Positive operators on three qubits: is AB + BA ≥ 0?

X, Y, Z are Pauli matrices, and a string is a product of them. Show that A and B are nonnegative, and decide whether AB + BA ≥ 0, as it would be for numbers.
  (a) A = 5 − Z₁ − 2X₁X₂ + Z₁Z₂; B = 6 + 2Z₁ − 3Z₂ − Z₁Z₃
  (b) A = 7 + 2Z₁ + 4X₁X₂ + 2Z₁Z₂; B = 9 + 4Z₁ − 4Z₂ − Z₁Z₃
  (c) A = 6 + Z₁ + 3X₁X₂ + 2Z₁Z₂; B = 5 − 2Z₁ + Z₂ − 2Z₁Z₃
  (d) A = 5 − Z₁ − 3X₁X₂ + Z₁Z₂; B = 8 − Z₁ + 3Z₂ − 4Z₁Z₃

Bounds are rounded outwards (lower ones down, upper ones up).

(a) A sum Σ aP of mutually anticommuting strings squares to Σ a², so it is at least −√(Σ a²). Splitting the terms into such groups,
  −Z₁ − 2X₁X₂ ≥ −√(1 + 4) = −√5
  Z₁Z₂ ≥ −1
and A ≥ 4 − √5 ≥ 1.76. Likewise
  2Z₁ − 3Z₂ − Z₁Z₃ ≥ −6 (term by term)
and B ≥ 0. If A and B commuted, that would settle it. But AB − BA = 8iY₁X₂ − 12iX₁Y₂ − 4iY₁X₂Z₃.

Anticommuting pairs drop out of the symmetric product: AB + BA = 56 + 18Z₁Z₂ + 2Z₃ + 2Z₁ − 24X₁X₂ − 26Z₂ − 2Z₂Z₃ − 10Z₁Z₃. The question is whether M = AB + BA = 56 + 2H is nonnegative, where H = 9Z₁Z₂ + Z₃ + Z₁ − 12X₁X₂ − 13Z₂ − Z₂Z₃ − 5Z₁Z₃.

Take the state (unnormalized, with Z = 1 on ↑):
  |↑↓↓⟩ + 3|↓↑↓⟩ on sites 1, 2 and 3, with ⟨Z₁⟩ = ⟨Z₂Z₃⟩ = −4/5, ⟨Z₂⟩ = ⟨Z₁Z₃⟩ = 4/5, ⟨Z₃⟩ = ⟨Z₁Z₂⟩ = −1, ⟨X₁X₂⟩ = 3/5
This gives ⟨H⟩ = 9·(−1) − 1 − 4/5 − 12·(3/5) − 13·(4/5) + 4/5 − 5·(4/5) = −158/5 = −31.6. Then ⟨M⟩ = 56 + 2·(−31.6) = −7.2, so the inequality is false. M's least eigenvalue (uncertified) is about −7.267.

(b) Grouping the terms,
  2Z₁ + 4X₁X₂ ≥ −√(4 + 16) = −2√5
  2Z₁Z₂ ≥ −2
and A ≥ 5 − 2√5 ≥ 0.52. Likewise
  4Z₁ − 4Z₂ − Z₁Z₃ ≥ −9 (term by term)
and B ≥ 0. But AB − BA = −32iY₁X₂ + 32iX₁Y₂ + 8iY₁X₂Z₃.

Now AB + BA = 142 + 20Z₁Z₂ − 4Z₃ + 76Z₁ + 72X₁X₂ − 40Z₂ − 4Z₂Z₃ − 14Z₁Z₃. The question is whether M = AB + BA = 142 + 2H is nonnegative, where H = 10Z₁Z₂ − 2Z₃ + 38Z₁ + 36X₁X₂ − 20Z₂ − 2Z₂Z₃ − 7Z₁Z₃.

Take the state:
  |↑↓↓⟩ − 4|↓↑↓⟩ on sites 1, 2 and 3, with ⟨Z₁⟩ = ⟨Z₂Z₃⟩ = −15/17, ⟨Z₂⟩ = ⟨Z₁Z₃⟩ = 15/17, ⟨Z₃⟩ = ⟨Z₁Z₂⟩ = −1, ⟨X₁X₂⟩ = −8/17
This gives ⟨H⟩ = 10·(−1) − 2·(−1) + 38·(−15/17) + 36·(−8/17) − 20·(15/17) − 2·(−15/17) − 7·(15/17) = −1369/17 ≤ −80.5294. Then ⟨M⟩ = 142 + 2·(−1369/17) = −324/17 ≤ −19.0588, so the inequality is false. M's least eigenvalue is about −19.121.

(c) Grouping the terms,
  Z₁ + 3X₁X₂ ≥ −√(1 + 9) = −√10
  2Z₁Z₂ ≥ −2
and A ≥ 4 − √10 ≥ 0.83. Likewise
  −2Z₁ + Z₂ − 2Z₁Z₃ ≥ −5 (term by term)
and B ≥ 0. But AB − BA = 12iY₁X₂ − 6iX₁Y₂ + 12iY₁X₂Z₃.

Now AB + BA = 56 + 22Z₁Z₂ − 4Z₃ − 10Z₁ + 30X₁X₂ + 4Z₂ − 8Z₂Z₃ − 24Z₁Z₃. The question is whether M = AB + BA = 56 + 2H is nonnegative, where H = 11Z₁Z₂ − 2Z₃ − 5Z₁ + 15X₁X₂ + 2Z₂ − 4Z₂Z₃ − 12Z₁Z₃.

Take the state:
  5|↑↓↑⟩ − 2|↓↑↑⟩ on sites 1, 2 and 3, with ⟨Z₁⟩ = ⟨Z₁Z₃⟩ = 21/29, ⟨Z₂⟩ = ⟨Z₂Z₃⟩ = −21/29, ⟨Z₃⟩ = 1, ⟨X₁X₂⟩ = −20/29, ⟨Z₁Z₂⟩ = −1
This gives ⟨H⟩ = 11·(−1) − 2 − 5·(21/29) + 15·(−20/29) + 2·(−21/29) − 4·(−21/29) − 12·(21/29) = −992/29 ≤ −34.2068. Then ⟨M⟩ = 56 + 2·(−992/29) = −360/29 ≤ −12.4137, so the inequality is false. M's least eigenvalue is about −12.426.

(d) Grouping the terms,
  −Z₁ − 3X₁X₂ ≥ −√(1 + 9) = −√10
  Z₁Z₂ ≥ −1
and A ≥ 4 − √10 ≥ 0.83. Likewise
  −Z₁ + 3Z₂ − 4Z₁Z₃ ≥ −8 (term by term)
and B ≥ 0. But AB − BA = −6iY₁X₂ + 18iX₁Y₂ − 24iY₁X₂Z₃.

Now AB + BA = 82 + 10Z₁Z₂ + 8Z₃ − 20Z₁ − 48X₁X₂ + 28Z₂ − 8Z₂Z₃ − 40Z₁Z₃. The question is whether M = AB + BA = 82 + 2H is nonnegative, where H = 5Z₁Z₂ + 4Z₃ − 10Z₁ − 24X₁X₂ + 14Z₂ − 4Z₂Z₃ − 20Z₁Z₃.

Take the state:
  4|↑↓↑⟩ + |↓↑↑⟩ on sites 1, 2 and 3, with ⟨Z₁⟩ = ⟨Z₁Z₃⟩ = 15/17, ⟨Z₂⟩ = ⟨Z₂Z₃⟩ = −15/17, ⟨Z₃⟩ = 1, ⟨X₁X₂⟩ = 8/17, ⟨Z₁Z₂⟩ = −1
This gives ⟨H⟩ = 5·(−1) + 4 − 10·(15/17) − 24·(8/17) + 14·(−15/17) − 4·(−15/17) − 20·(15/17) = −809/17 ≤ −47.5882. Then ⟨M⟩ = 82 + 2·(−809/17) = −224/17 ≤ −13.1764, so the inequality is false. M's least eigenvalue is about −13.295.